Choosing operators to bound an ionization energy: one C–H σ bond and one C–N σ bond of trimethylamine with the three bonds at N in one plane

Trimethylamine (C₃H₉N, SMILES CN(C)C, with its heavy atoms numbered from the left), with the three bonds at N in one plane. Bond lengths in Å: N–C3 1.45; C3–H8 1.09. We keep 4 electrons in 4 delocalized RHF/6-31G orbitals, named by their main parts, and freeze the other 30. Filled in the mean field: 1 = σ(N–C3) + σ(C3–H8), 2 = σ(N–C3) − σ(C3–H8). Empty: 3 = σ*(N–C3) + σ*(C3–H8), 4 = σ*(N–C3) − σ*(C3–H8).

Let a_p and b_p remove an up and a down electron from orbital p, and E_pq = a_p†a_q + b_p†b_q. Then H = Σ h_pq E_pq + ½ Σ (pq|rs) (E_pq E_rs − δ_qr E_ps) is defined by these rounded integrals, with h_pq = h_qp and (pq|rs) = (qp|rs) = (rs|pq). Any others are set to zero. That can drop small repulsion integrals, apart from their mean field, which we add to h. With that and the rounding, this H is only a model of the active space. Energies are in millihartree.
h11 = −2407, h22 = −2059, h33 = −1305, h44 = −1321, h13 = 31, h14 = 152, h23 = 55, h24 = −118, h34 = −64
(11|11) = 669, (11|22) = 485, (11|33) = 555, (11|44) = 537, (22|22) = 580, (22|33) = 500, (22|44) = 546, (33|33) = 572, (33|44) = 509, (44|44) = 584
(12|12) = 103, (13|13) = 81, (14|14) = 94, (23|23) = 93, (24|24) = 96, (34|34) = 95
(11|12) = 70, (11|13) = 34, (11|14) = −35, (11|23) = 4, (11|24) = 82, (11|34) = 92, (22|12) = −70, (22|13) = −31, (22|14) = −36, (22|23) = −18, (22|24) = −11, (22|34) = −54, (33|12) = 37, (33|13) = 2, (33|14) = −26, (33|23) = −46, (33|24) = 55, (33|34) = 37, (44|12) = −47, (44|13) = −24, (44|14) = −57, (44|23) = 3, (44|24) = 8, (44|34) = −19
(12|13) = 46, (12|14) = 34, (12|23) = 2, (12|24) = 45, (12|34) = 83, (13|14) = 55, (13|23) = 38, (13|24) = 35, (13|34) = 49, (14|23) = 59, (14|24) = −32, (14|34) = 9, (23|24) = −43, (23|34) = 6, (24|34) = 62

Let E₁ be the lowest energy of this finite-basis H for 4 electrons with total spin 0 (sector 1), and E₂ that for 3 electrons with total spin 1/2 (sector 2), in the same orbitals. To bound E₂ − E₁ we need both energies from both sides. ⟨H⟩ is linear in the moments γ_pq = ⟨E_pq⟩ and Γ(pq|rs) = ⟨E_pq E_rs⟩ − δ_qr γ_ps, the spin-free one- and two-electron reduced density matrices (RDMs). As H is real, we can take the state to be real, with γ_pq = γ_qp and Γ(pq|rs) = Γ(rs|pq) = Γ(qp|sr). Minimizing ⟨H⟩ over all values of the moments that meet a chosen set of necessary conditions is a semidefinite program, and gives a lower bound (the variational 2-RDM method, or bootstrap).

Our operators are the excitations E_pq, the triplet excitations M_pq = √6 b_p†a_q, the singlet pairs S_pq = b_q a_p + b_p a_q, the triplet pairs T_pq = √6 a_q a_p, the hole pairs S† and T†, and c_p = √2 a_p and c†. The square roots only clear fractions. Averaging a state over all directions of its spin leaves γ and Γ unchanged, so we always do so, for trial states too. Then γ and Γ determine the averages of our operators' products. Normal ordering gives
⟨E_pq†E_rs⟩ = δ_pr γ_qs + Γ(qp|rs)
⟨M_pq†M_rs⟩ = 3δ_pr γ_qs − Γ(qp|rs) − 2Γ(qs|rp)
⟨S_pq†S_rs⟩ = Γ(pr|qs) + Γ(ps|qr)
⟨T_pq†T_rs⟩ = Γ(pr|qs) − Γ(ps|qr)
For holes, add 2δ_pq w_rs + 2δ_rs w_pq − δ_ps w_rq − δ_rq w_ps to each Γ(pq|rs), where w = δ − γ.

The N-representability conditions that we impose are:
- Sum rules, two for the number of electrons and one for the total spin: in sector 1, Σ γ_pp = 4, Σ_r Γ(pq|rr) = 3γ_pq and Σ_r Γ(pr|rq) = 0, and in sector 2, Σ γ_pp = 3, Σ_r Γ(pq|rr) = 2γ_pq and Σ Γ(pq|qp) = 0.
- Box bounds: 0 ≤ γ_pp ≤ 2, 0 ≤ Γ(pp|qq) ≤ 4, and any other γ is within ±1 and Γ within ±2.
- ⟨A†A⟩ ≥ 0 for each single operator A above.
- The square O†O has ⟨O†O⟩ ≥ 0 for every real combination O of the operators in a chosen basis, so that their moment matrix ⟨A†B⟩ is positive semidefinite. It has a block for each type of operator, and the constant 1 counts as type E. Complete blocks give the P (S, T), Q (S†, T†) and G (E, M) conditions.

This H is small enough to diagonalize, so we do that first. To make a trial state for each sector, we take the main kets of its exact lowest state, and optimize and round their amplitudes. Each trial state, which we don't normalize, gives an upper bound. In its kets, pq creates the singlet pair a_p†b_q† + a_q†b_p†, pp creates a_p†b_p†, and a lone p creates a_p†.
ψ₁ = 500|11 22⟩ − 28|11 44⟩ − 27|11 33⟩ − 22|22 44⟩ − 19|22 33⟩ + 14|11 34⟩ − 14|22 34⟩ + 11|12 33⟩ + 11|12 34⟩ − 9|12 44⟩ + 4|33 44⟩ − 3|14 23⟩
Its energy is U₁ ≈ −5979.912, and its correlation energy, counted from its first ket, is 31. The orbitals hold 1.99, 1.98, 0.02 and 0.02 electrons, each rounded separately.

ψ₂ = 500|11 2⟩ + 33|24 1⟩ − 22|44 2⟩ − 18|33 2⟩ + 17|22 3⟩ + 14|12 4⟩ + 14|22 4⟩ − 13|13 2⟩ − 13|34 2⟩ − 11|11 4⟩ + 11|33 1⟩ + 9|34 1⟩ − 7|44 1⟩ − 6|14 3⟩
Its energy is U₂ ≈ −5363.638, and its correlation energy, counted from the determinant of its most occupied natural orbitals, is 19.4. The orbitals hold 1.98, 1.00, 0.01 and 0.01 electrons. We also solve each sector with complete blocks beforehand, and use those bounds and the exact energies to decide when to stop.

Each sector's gap is its U minus its lower bound, a gain is a rise of that bound, and the window on E₂ − E₁ is the sum of the two gaps. We use one basis for both sectors. We start with the operators that come nearest to annihilating ψ₁:
Block E: all but the constant, E11, E22, E31, E32, E41 and E42
Block M: all but M31, M32, M41 and M42
Block S: all but S11, S12 and S22
Block S†: all but S33†, S34† and S44†
Block T: all but T12
Block T†: all but T34†
Block c: c3, c4
Block c†: c1†, c2†
The bounds are then −7731 and −7135.

At each step we look for single operators or groups of up to three that would rule out either sector's minimizer, and shortlist them by cheap estimates that use the trial states. We try each candidate by solving both sectors again, and keep the one that narrows the window most per operator. Those that we show or work through are picked afterwards: the winner, the best for each sector alone, and a sample that favours the better ones. We give each with the lowest eigenvalue that its block would have at each sector's minimizer. It can gain only where that is negative. Choices are made before rounding, and ties or very near ties are broken arbitrarily. Gains, losses and computed bounds follow from the rounded gaps, so a very small gain or loss shows as zero. Moments, matrix entries, weights and other diagnostics are each rounded from unrounded values, so they can disagree in the last digits, or show as zero when small. Numbers are computed in floating point unless they are called proved. Proved bounds are rounded outwards, and their differences come from the printed numbers. By the minimizer we mean the optimal moments, taken near their analytic centre if they aren't unique.

The dual solution is a certificate: it writes ⟨H⟩ as the bound plus nonnegative terms, such as weighted squares. A term's slack is its value in ψ, so the slacks add up to the gap and show where the bound, or ψ, falls short. In a tight certificate, an operator's square can therefore have a large weight only if the operator nearly annihilates ψ. A certificate's split into squares isn't unique, so squares that we quote in different places can come from different splits.

Step 1. The gaps are 1751 and 1771. We try 19 candidates, and show 7.
Sector 1. Terms with most slack, taking at most one from each block: 118(2 + Γ(14|23)) has 228; 110(2 + Γ(13|14)) has 214.
The minimizer in sector 2 has Γ(23|23) = −2 (0.00 in ψ₂; coefficient 93 in ⟨H⟩, counting every term with this moment), Γ(23|24) = 2 (0.00 in ψ₂; coefficient −86 in ⟨H⟩), γ22 = 1.00, γ33 = 0.01, γ34 = 0.01, γ44 = 0.02, Γ(23|32) = 0.00, Γ(23|42) = 0.00 and Γ(24|42) = 0.01. For O = E32 + 0.8 E23 − 0.8 E24,
⟨O†O⟩ = [γ22 + Γ(23|32)] + 0.64[γ33 + Γ(23|32)] + 0.64[γ44 + Γ(24|42)] + 1.6Γ(23|23) − 1.6Γ(23|24) − 1.28[γ34 + Γ(23|42)] = 1.00 + 0.01 + 0.02 − 3.20 − 3.20 − 0.01 = −5.38, against 1.0 in ψ₂.
add | eigenvalue in sector 1 | in sector 2 | gain in sector 1 | in sector 2
E32 | −3.5 | −3.5 | 720 | 720
E32, E41, E42 | −5.5 | −5.5 | 1556 | 1560
E41 | −3.4 | −3.1 | 741 | 736
M31 | −10 | −9.4 | 859 | 842
M31, M32, M41 | −16 | −16 | 1535 | 1524
M32 | −11 | −11 | 705 | 696
S11 | −5.5 | −5.2 | 559 | 558
We keep M31.

Step 2. The gaps are 892 and 929. We try 16 candidates, and show 8.
The minimizer in sector 2 has Γ(13|24) = −2 (−0.01 in ψ₂; coefficient 70 in ⟨H⟩), Γ(14|23) = 0.57 (−0.04 in ψ₂; coefficient 118 in ⟨H⟩), Γ(11|22) = 1.91, Γ(12|21) = −0.93, Γ(33|44) = 0.01 and Γ(34|43) = 0.01. For O = T34 + 0.6 T12,
⟨O†O⟩ = [Γ(33|44) − Γ(34|43)] + 0.36[Γ(11|22) − Γ(12|21)] + 1.2[Γ(13|24) − Γ(14|23)] = 0.00 + 1.02 − 3.08 = −2.06, against 1.1 in ψ₂.
add | eigenvalue 1 | eigenvalue 2 | gain 1 | gain 2
E31 | −1.2 | −1.2 | 20 | 25
E32 | −2.2 | −2.4 | 347 | 354
E41 | −2.2 | −2.1 | 315 | 294
M41 | −7.1 | −6.7 | 335 | 329
S12 | −3.4 | −3.8 | 153 | 166
S22 | −5.5 | −6.9 | 523 | 551
S34† | −3.5 | −3.4 | 196 | 192
T12 | −2.0 | −1.5 | 21 | 19
We keep S22, which takes a singlet pair from σ(N–C3) − σ(C3–H8).

Step 3. The gaps are 369 and 378. We try 15 candidates, and show 8.
The minimizer in sector 2 has Γ(14|14) = −2 (−0.09 in ψ₂; coefficient 94 in ⟨H⟩), γ11 = 1.94, γ44 = 0.06, Γ(11|44) = 0.07 and Γ(14|41) = −0.05. For O = M14 − 0.6 M41,
⟨O†O⟩ = [3γ44 − 2Γ(11|44) − Γ(14|41)] + 0.36[3γ11 − 2Γ(11|44) − Γ(14|41)] + 3.6Γ(14|14) = 0.09 + 2.06 − 7.20 = −5.05, against 1.8 in ψ₂.
add | eigenvalue 1 | eigenvalue 2 | gain 1 | gain 2
E41 | −2.1 | −2.1 | 304 | 297
E42 | −2.0 | −2.4 | 149 | 140
M32 | −1.6 | −2.2 | 27 | 28
M41 | −6.7 | −6.7 | 324 | 328
M42 | −3.9 | −4.7 | 140 | 145
S33† | −0.026 | −0.011 | 2 | 1
S44† | −4.1 | −4.0 | 310 | 297
T34† | −1.0 | −1.0 | 17 | 16
We keep M41.

Step 4. The gaps are 45.2 and 50.2. We try 16 candidates, and show 8.
Sector 1. Terms with most slack: the square of M24 + 0.26 M23 + 0.26 M13 − 0.16 M31 + … with weight 173 has 20; the square of S44 + 0.97 S33 − 0.83 S34 + 0.29 S22 + … with weight 82 has 9.
Sector 1. The off-diagonal moments that lower the minimizer's energy most, relative to ψ₁, are Γ(14|23) = −0.40 (−0.07 in ψ₁; coefficient 118 in ⟨H⟩), Γ(24|24) = −0.33 (−0.11 in ψ₁; coefficient 96 in ⟨H⟩) and Γ(23|23) = −0.22 (−0.11 in ψ₁; coefficient 93 in ⟨H⟩).
The minimizer in sector 2 has Γ(14|23) = −0.61 (−0.04 in ψ₂; coefficient 118 in ⟨H⟩), γ22 = 0.98, γ33 = 0.024, Γ(11|33) = 0.00, Γ(13|24) = 0.25, Γ(13|31) = 0.00, Γ(22|44) = 0.01 and Γ(24|42) = −0.01. For O = M13 − 0.3 M42,
⟨O†O⟩ = [3γ33 − 2Γ(11|33) − Γ(13|31)] + 0.09[3γ22 − 2Γ(22|44) − Γ(24|42)] + 0.6[Γ(13|24) + 2Γ(14|23)] = 0.07 + 0.26 − 0.58 = −0.25, against 0.23 in ψ₂.
add | eigenvalue 1 | eigenvalue 2 | gain 1 | gain 2
E32 | −0.092 | −0.28 | 6.9 | 17.8
E32, E41, E42 | −0.16 | −0.33 | 27.1 | 27.2
E41 | −0.084 | −0.20 | 3.3 | 20.5
E42 | −0.037 | −0.067 | 5.7 | 3.5
M32 | −0.10 | −0.052 | 5.8 | 4.9
M42 | −0.30 | −0.34 | 20.8 | 26.9
S12 | −0.13 | −0.23 | 14.3 | 27.5
T34† | −0.025 | −0.067 | 0.9 | 0.9
We keep M42.

Step 5. The gaps are 24.38 and 23.33. We try 21 candidates, and show 11.
The minimizer in sector 2 has Γ(13|23) = −0.164 (−0.02 in ψ₂; coefficient 76 in ⟨H⟩), Γ(11|22) = 1.94, Γ(12|21) = −0.95 and Γ(33|33) = 0.012. For O = S33 + 0.3 S12,
⟨O†O⟩ = 2Γ(33|33) + 0.09[Γ(11|22) + Γ(12|21)] + 1.2Γ(13|23) = 0.024 + 0.089 − 0.197 = −0.084, against 0.070 in ψ₂.
add | eigenvalue 1 | eigenvalue 2 | gain 1 | gain 2
1 | −0.000002 | −0.00062 | 0.00 | 0.05
E11 | −0.000021 | −0.0017 | 0.00 | 0.13
E31, E32, E41 | −0.16 | −0.084 | 10.06 | 7.97
E32 | −0.075 | −0.053 | 4.33 | 2.34
E32, E41 | −0.14 | −0.070 | 7.82 | 3.82
E42 | −0.014 | −0.0011 | 0.42 | 0.12
S11 | −0.0045 | −0.036 | 0.18 | 3.76
S12 | −0.017 | −0.12 | 1.06 | 9.32
S34† | −0.010 | −0.0057 | 0.51 | 0.52
T12 | −0.0072 | −0.0025 | 0.17 | 0.05
T34† | −0.0072 | 0.022 | 0.17 | 0.00
We keep S12, which takes a singlet pair from σ(N–C3) + σ(C3–H8) and σ(N–C3) − σ(C3–H8).

Step 6. The gaps are 23.32 and 14.01. We try 20 candidates, and show 8.
Sector 2. Slack in each block or other part of the certificate, leaving out any that rounds to zero: E 0.9, M 8.0, S 3.8, S† 0.9, T 0.4.
Sector 2. Terms with most slack: the square of M13 − 0.49 M33 − 0.46 M43 + 0.43 M24 + … with weight 115 has 5.1; the square of S33 + 0.94 S14 − 0.61 S44 + 0.59 S24 + … with weight 45 has 2.9.
The minimizer in sector 2 has Γ(24|34) = −0.0040 (0.001 in ψ₂; coefficient 124 in ⟨H⟩), Γ(14|14) = −0.125 (−0.09 in ψ₂; coefficient 94 in ⟨H⟩), Γ(12|13) = −0.061 (−0.034 in ψ₂; coefficient 92 in ⟨H⟩), Γ(11|11) = 1.94, Γ(22|33) = 0.016, Γ(23|32) = −0.012 and Γ(44|44) = 0.010. For O = S23 + 0.9 S44 + 0.1 S11,
⟨O†O⟩ = [Γ(22|33) + Γ(23|32)] + 1.62Γ(44|44) + 0.02Γ(11|11) + 3.6Γ(24|34) + 0.4Γ(12|13) + 0.36Γ(14|14) = 0.004 + 0.016 + 0.039 − 0.014 − 0.024 − 0.045 = −0.024, against 0.0091 in ψ₂.
add | eigenvalue 1 | eigenvalue 2 | gain 1 | gain 2
E31 | −0.027 | −0.014 | 1.91 | 0.61
E32 | −0.082 | −0.036 | 6.50 | 1.01
E41 | −0.081 | −0.027 | 5.61 | 1.61
M32 | −0.0094 | −0.026 | 0.20 | 3.04
S11 | −0.0049 | −0.043 | 0.21 | 5.33
S33†, S34† | −0.0039 | −0.0078 | 0.19 | 0.83
S33†, S44† | −0.010 | −0.0049 | 0.24 | 0.79
S34† | −0.0039 | −0.00092 | 0.16 | 0.09
We keep E32. The new certificate in sector 1 has E32 in the square of E14 + 0.95 E23 + 0.59 E13 + 0.2 E32 + …, with weight 61, and its cross terms with E32 supply 25 of the coefficient 118 of Γ(14|23) in ⟨H⟩.

Step 7. The gaps are 16.82 and 13.00. We try 19 candidates, and show 6.
Sector 1. Terms with most slack: the square of M14 + 0.59 M13 + 0.26 M23 − 0.17 M12 + … with weight 144 has 4.2; the square of E14 + 0.95 E23 + 0.59 E13 − 0.3 E24 + … with weight 61 has 3.2.
The minimizer in sector 2 has Γ(34|34) = −0.004 (0.003 in ψ₂; coefficient 95 in ⟨H⟩), Γ(14|14) = −0.136 (−0.09 in ψ₂; coefficient 94 in ⟨H⟩), Γ(13|13) = −0.11 (−0.07 in ψ₂; coefficient 81 in ⟨H⟩), Γ(11|11) = 1.94, Γ(33|33) = 0.012 and Γ(44|44) = 0.010. For O = S44 + 0.8 S33 + 0.1 S11,
⟨O†O⟩ = 2Γ(44|44) + 1.28Γ(33|33) + 0.02Γ(11|11) + 3.2Γ(34|34) + 0.4Γ(14|14) + 0.32Γ(13|13) = 0.020 + 0.015 + 0.039 − 0.013 − 0.054 − 0.035 = −0.028, against 0.0030 in ψ₂.
add | eigenvalue 1 | eigenvalue 2 | gain 1 | gain 2
E11 | −0.000054 | −0.015 | 0.00 | 1.75
E11, E31, E41 | −0.043 | −0.040 | 6.48 | 8.28
E22 | −0.000053 | −0.010 | 0.01 | 1.15
E31, E41, E42 | −0.052 | −0.029 | 7.83 | 2.51
S11 | −0.022 | −0.048 | 2.91 | 5.95
S44† | −0.017 | −0.0027 | 1.21 | 0.19
We keep S11, which takes a singlet pair from σ(N–C3) + σ(C3–H8). The new certificate in sector 2 has S11 in the square of S13 + 0.73 S23 + 0.7 S14 + 0.67 S33 + 0.15 S11 + …, with weight 133, and its cross terms with S11 supply 52 of the coefficient 81 of Γ(13|13) in ⟨H⟩.

Step 8. The gaps are 13.91 and 7.05. We try 18 candidates, and show 6.
The minimizer in sector 1 has Γ(14|23) = −0.19 (−0.07 in ψ₁; coefficient 118 in ⟨H⟩). For A = E14, B = E23, C = E32 and D = E41,
⟨A†A⟩ = γ44 + Γ(14|41) = 0.023
⟨A†B⟩ = Γ(14|32) = 0.009, ⟨B†B⟩ = γ33 + Γ(23|32) = 0.022
⟨A†C⟩ = Γ(14|23) = −0.190, ⟨B†C⟩ = Γ(23|23) = −0.144, ⟨C†C⟩ = γ22 + Γ(23|32) = 1.97
⟨A†D⟩ = Γ(14|14) = −0.148, ⟨B†D⟩ = Γ(14|23) = −0.190, ⟨C†D⟩ = Γ(14|32) = 0.01, ⟨D†D⟩ = γ11 + Γ(14|41) = 1.97
So O = A + B + 0.2C + 0.2D has ⟨O†O⟩ = −0.047, against 0.064 in ψ₁.
add | eigenvalue 1 | eigenvalue 2 | gain 1 | gain 2
E22, E31, E41 | −0.046 | −0.029 | 6.59 | 4.16
E31, E41, E42 | −0.060 | −0.027 | 7.46 | 2.90
E41 | −0.033 | −0.016 | 4.49 | 2.21
E42 | −0.014 | −0.012 | 2.25 | 0.72
S33†, S34† | −0.013 | −0.0057 | 1.74 | 0.87
T12 | −0.00010 | −0.014 | 0.01 | 0.75
We keep E41. The new certificate in sector 1 has E41 in the square of E14 + 0.89 E23 + 0.71 E13 + 0.15 E41 + …, with weight 72, and its cross terms with E41 supply 20 of the coefficient 118 of Γ(14|23) in ⟨H⟩.

Step 9. The gaps are 9.42 and 4.84. We try 18 candidates, and show 8.
Sector 1. Terms with most slack: the square of M12 + 0.76 M33 + 0.71 M44 − 0.54 M11 + … with weight 45 has 2.3; the square of E14 + 0.89 E23 + 0.7 E13 − 0.45 E24 + … with weight 71 has 1.8; the square of S34 + 0.59 S33 + 0.47 S44 + 0.1 S11 + … with weight 276 has 0.9.
The minimizer in sector 1 has Γ(12|12) = −0.006 (0.006 in ψ₁; coefficient 103 in ⟨H⟩) and Γ(11|11) = 1.968 (1.982 in ψ₁). For A = S11†, B = S22† and C = S44†,
⟨A†A⟩ = 4 − 4γ11 + 2Γ(11|11) = 0.025
⟨A†B⟩ = 2Γ(12|12) = −0.011, ⟨B†B⟩ = 4 − 4γ22 + 2Γ(22|22) = 0.031
⟨A†C⟩ = 2Γ(14|14) = −0.24, ⟨B†C⟩ = 2Γ(24|24) = −0.24, ⟨C†C⟩ = 4 − 4γ44 + 2Γ(44|44) = 3.94
So O = A + 0.9B + 0.1C has ⟨O†O⟩ = −0.021, against 0.030 in ψ₁.
add | eigenvalue 1 | eigenvalue 2 | gain 1 | gain 2
1 | −0.00018 | −0.0091 | 0.02 | 0.97
E11 | −0.00024 | −0.0092 | 0.02 | 0.98
E31 | −0.010 | −0.0049 | 2.09 | 0.64
E31, E42 | −0.017 | −0.0082 | 2.97 | 0.69
E42 | −0.010 | −0.0050 | 2.37 | 0.16
S44† | −0.018 | −0.0031 | 1.02 | 0.21
T12 | −0.000060 | −0.0044 | 0.00 | 0.11
T34† | −0.000060 | 0.016 | 0.00 | 0.00
We keep E31.

Step 10. The gaps are 7.33 and 4.20. We try 17 candidates, and show 5.
Sector 1. Off the diagonal, the energy is lowered most by Γ(11|24) = −0.030 (0.000 in ψ₁; coefficient 164 in ⟨H⟩), Γ(14|14) = −0.13 (−0.09 in ψ₁; coefficient 94 in ⟨H⟩) and Γ(23|23) = −0.139 (−0.107 in ψ₁; coefficient 93 in ⟨H⟩).
The minimizer in sector 2 has Γ(14|23) = −0.10 (−0.04 in ψ₂; coefficient 118 in ⟨H⟩). For A = E14, B = E32, C = E41 and D = E11,
⟨A†A⟩ = γ44 + Γ(14|41) = 0.0217
⟨A†B⟩ = Γ(14|23) = −0.100, ⟨B†B⟩ = γ22 + Γ(23|32) = 1.00
⟨A†C⟩ = Γ(14|14) = −0.110, ⟨B†C⟩ = Γ(14|32) = 0.01, ⟨C†C⟩ = γ11 + Γ(14|41) = 1.98
⟨A†D⟩ = γ14 + Γ(11|14) = −0.182, ⟨B†D⟩ = Γ(11|23) = −0.03, ⟨C†D⟩ = Γ(11|14) = −0.09, ⟨D†D⟩ = γ11 + Γ(11|11) = 3.94
So O = A + 0.1B + 0.06C + 0.05D has ⟨O†O⟩ = −0.0034, against 0.0063 in ψ₂.
add | eigenvalue 1 | eigenvalue 2 | gain 1 | gain 2
1, E11 | −0.0057 | −0.0088 | 3.17 | 1.81
1, E22 | −0.0057 | −0.0088 | 3.17 | 1.81
E11 | −0.000031 | −0.0088 | 0.01 | 1.52
E11, E22 | −0.018 | −0.0088 | 3.17 | 1.81
T34† | −0.00043 | 0.015 | 0.04 | 0.00
We keep the constant and E11. The new certificate in sector 1 has E11 in the square of E11 + 0.66 E43 + 0.58 E12 − 2 + …, with weight 175.

Step 11. The gaps are 4.16 and 2.392. We try 10 candidates, and show 7.
Sector 1. Terms with most slack: the square of M14 + 0.79 M34 + 0.73 M43 + 0.54 M11 + … with weight 30 has 0.8; the square of E11 + 0.76 E12 + 0.69 E43 − 2 + … with weight 143 has 0.7.
Sector 2. Slack by part: E 0.48, M 0.84, S 0.30, S† 0.59, T 0.18.
The minimizer in sector 2 has γ12 = −0.015 (−0.001 in ψ₂; coefficient 0 in ⟨H⟩) and Γ(12|12) = −0.007 (−0.001 in ψ₂; coefficient 103 in ⟨H⟩). For A = S22†, B = S11†, C = S12† and D = S44†,
⟨A†A⟩ = 4 − 4γ22 + 2Γ(22|22) = 0.0097
⟨A†B⟩ = 2Γ(12|12) = −0.0147, ⟨B†B⟩ = 4 − 4γ11 + 2Γ(11|11) = 0.0312
⟨A†C⟩ = −2γ12 + 2Γ(12|22) = 0.0037, ⟨B†C⟩ = −2γ12 + 2Γ(11|12) = −0.0046, ⟨C†C⟩ = 2 − γ11 − γ22 + Γ(11|22) + Γ(12|21) = 0.0059
⟨A†D⟩ = 2Γ(24|24) = 0.000, ⟨B†D⟩ = 2Γ(14|14) = −0.209, ⟨C†D⟩ = 2Γ(14|24) = 0.064, ⟨D†D⟩ = 4 − 4γ44 + 2Γ(44|44) = 3.95
So O = A + 0.6B − 0.5C + 0.04D has ⟨O†O⟩ = −0.0024, against 0.012 in ψ₂.
add | eigenvalue 1 | eigenvalue 2 | gain 1 | gain 2
E42 | −0.0065 | −0.0014 | 1.02 | 0.187
M32 | −0.022 | −0.0020 | 1.48 | 0.169
S33†, S34† | −0.0064 | −0.0043 | 0.42 | 0.224
S33†, S44† | −0.023 | −0.0039 | 0.67 | 0.225
S34† | −0.0013 | −0.0010 | 0.02 | 0.041
S44† | −0.0077 | −0.0023 | 0.19 | 0.175
T12 | 0 | −0.00083 | 0.00 | 0.029
We keep M32. To see why M23 and M32 go together, note that M23|11 33⟩ = −M32|11 22⟩. These kets have amplitudes −27 and 500 in ψ₁, so they cancel in M23 − 0.054 M32. Its square averages to 0.011 in ψ₁, against 0.028 for M23 alone.

Step 12. The gaps are 2.679 and 2.223. We try 10 candidates, and show 4.
Sector 2. Terms with most slack: the square of S22† − 0.81 S12† + 0.31 S11† + 0.21 S14† + … with weight 59 has 0.5; the square of M14 + 0.39 M23 + 0.38 M44 + 0.34 M11 + … with weight 97 has 0.40; the square of E14 + 0.86 E13 + 0.58 E23 − 0.99 + … with weight 156 has 0.30.
The minimizer in sector 1 has Γ(12|12) = −0.003 (0.006 in ψ₁; coefficient 103 in ⟨H⟩). For A = S11†, B = S22† and C = S44†,
⟨A†A⟩ = 4 − 4γ11 + 2Γ(11|11) = 0.018
⟨A†B⟩ = 2Γ(12|12) = −0.006, ⟨B†B⟩ = 4 − 4γ22 + 2Γ(22|22) = 0.028
⟨A†C⟩ = 2Γ(14|14) = −0.214, ⟨B†C⟩ = 2Γ(24|24) = −0.22, ⟨C†C⟩ = 4 − 4γ44 + 2Γ(44|44) = 3.96
So O = A + 0.8B + 0.1C has ⟨O†O⟩ = −0.012, against 0.027 in ψ₁.
add | eigenvalue 1 | eigenvalue 2 | gain 1 | gain 2
E42 | −0.0062 | −0.0012 | 0.847 | 0.155
S33†, S34†, S44† | −0.031 | −0.0059 | 0.832 | 0.331
S44† | −0.010 | −0.0020 | 0.271 | 0.175
T12 | −0.000004 | −0.0013 | 0.000 | 0.061
We keep E42. Note that E24|11 44⟩ = E42|11 22⟩. These kets have amplitudes −28 and 500 in ψ₁, so they cancel in E24 + 0.056 E42. Its square averages to 0.0028 in ψ₁, against 0.0090 for E24 alone.

Step 13. The gaps are 1.832 and 2.068. We try 8 candidates.
The minimizer in sector 1 has Γ(12|12) = −0.002 (0.006 in ψ₁; coefficient 103 in ⟨H⟩) and Γ(14|14) = −0.111 (−0.087 in ψ₁; coefficient 94 in ⟨H⟩). For A = S11†, B = S22† and C = S44†,
⟨A†A⟩ = 4 − 4γ11 + 2Γ(11|11) = 0.015
⟨A†B⟩ = 2Γ(12|12) = −0.004, ⟨B†B⟩ = 4 − 4γ22 + 2Γ(22|22) = 0.027
⟨A†C⟩ = 2Γ(14|14) = −0.222, ⟨B†C⟩ = 2Γ(24|24) = −0.22, ⟨C†C⟩ = 4 − 4γ44 + 2Γ(44|44) = 3.96
So O = A + 0.7B + 0.1C has ⟨O†O⟩ = −0.013, against 0.024 in ψ₁.
add | eigenvalue 1 | eigenvalue 2 | gain 1 | gain 2
S33† | −0.011 | −0.0015 | 0.266 | 0.097
S33†, S34† | −0.011 | −0.0029 | 0.271 | 0.181
S33†, S34†, S44† | −0.033 | −0.0054 | 0.864 | 0.293
S33†, S44† | −0.033 | −0.0031 | 0.830 | 0.204
S34† | 0.0002 | −0.00051 | 0.000 | 0.028
S44† | −0.012 | −0.0021 | 0.349 | 0.149
T12 | −0.000013 | −0.0011 | 0.001 | 0.062
T34† | −0.000013 | 0.010 | 0.001 | 0.000
We keep S33† and S44†. Note that S22†|11 33⟩ = S33†|11 22⟩. These kets have amplitudes −27 and 500 in ψ₁, so they cancel in S22† + 0.054 S33†. Its square averages to 0.019 in ψ₁, against 0.030 for S22† alone. The new certificate in sector 1 has S33† in the square of S22† + 0.93 S11† − 0.28 S14† + 0.1 S33† + …, with weight 21.

With 15 operators added, the gaps are 1.002 and 1.864. We stop here, because little is left to gain in this way. Complete blocks would leave 0.966 and 1.707.

The sum-of-squares certificate for the conditions that we chose, rounded to rational numbers and verified in exact arithmetic, proves E₁ ≥ −5980.915. These are some of its main squares:
weight | operator | slack
307 | E24 + 0.41 E13 − 0.33 E23 − 0.36 + … | 0.07
242 | E14 + 0.77 E13 + 0.53 E23 − 0.24 + … | 0.05
178 | E43 + 0.99 E12 + 0.88 E11 − 1.76 + … | 0.37
64 | M24 − 0.55 M23 + 0.38 M13 − 0.32 M14 + … | 0.06
Since E24 takes an electron from the nearly empty orbital 4, it nearly annihilates ψ₁, and its square averages to only 0.0090 there.

The sum-of-squares certificate for the conditions that we chose, rounded to rational numbers and verified in exact arithmetic, proves E₂ ≥ −5365.502. These are some of its main squares:
weight | operator | slack
195 | S24 − 0.6 S23 + 0.55 S34 − 0.45 S44 + … | 0.06
191 | E13 + 0.98 E14 + 0.39 E23 − 0.47 + … | 0.23
97 | M14 + 0.34 M23 + 0.31 M44 + 0.29 M11 + … | 0.27
64 | M13 + 0.81 M43 + 0.71 M24 − 0.6 M44 + … | 0.17
Since S24 takes an electron from the nearly empty orbital 4, it nearly annihilates ψ₂, and its square averages to only 0.014 there.

With the trial states, we have proved −5980.915 ≤ E₁ ≤ −5979.911 and −5365.502 ≤ E₂ ≤ −5363.637, and so 614.409 ≤ E₂ − E₁ ≤ 617.278. In particular, sector 1 is the lower. This holds for this rounded H, and is not a bound for the real molecule. Our earlier diagonalization gave E₂ − E₁ ≈ 616.192.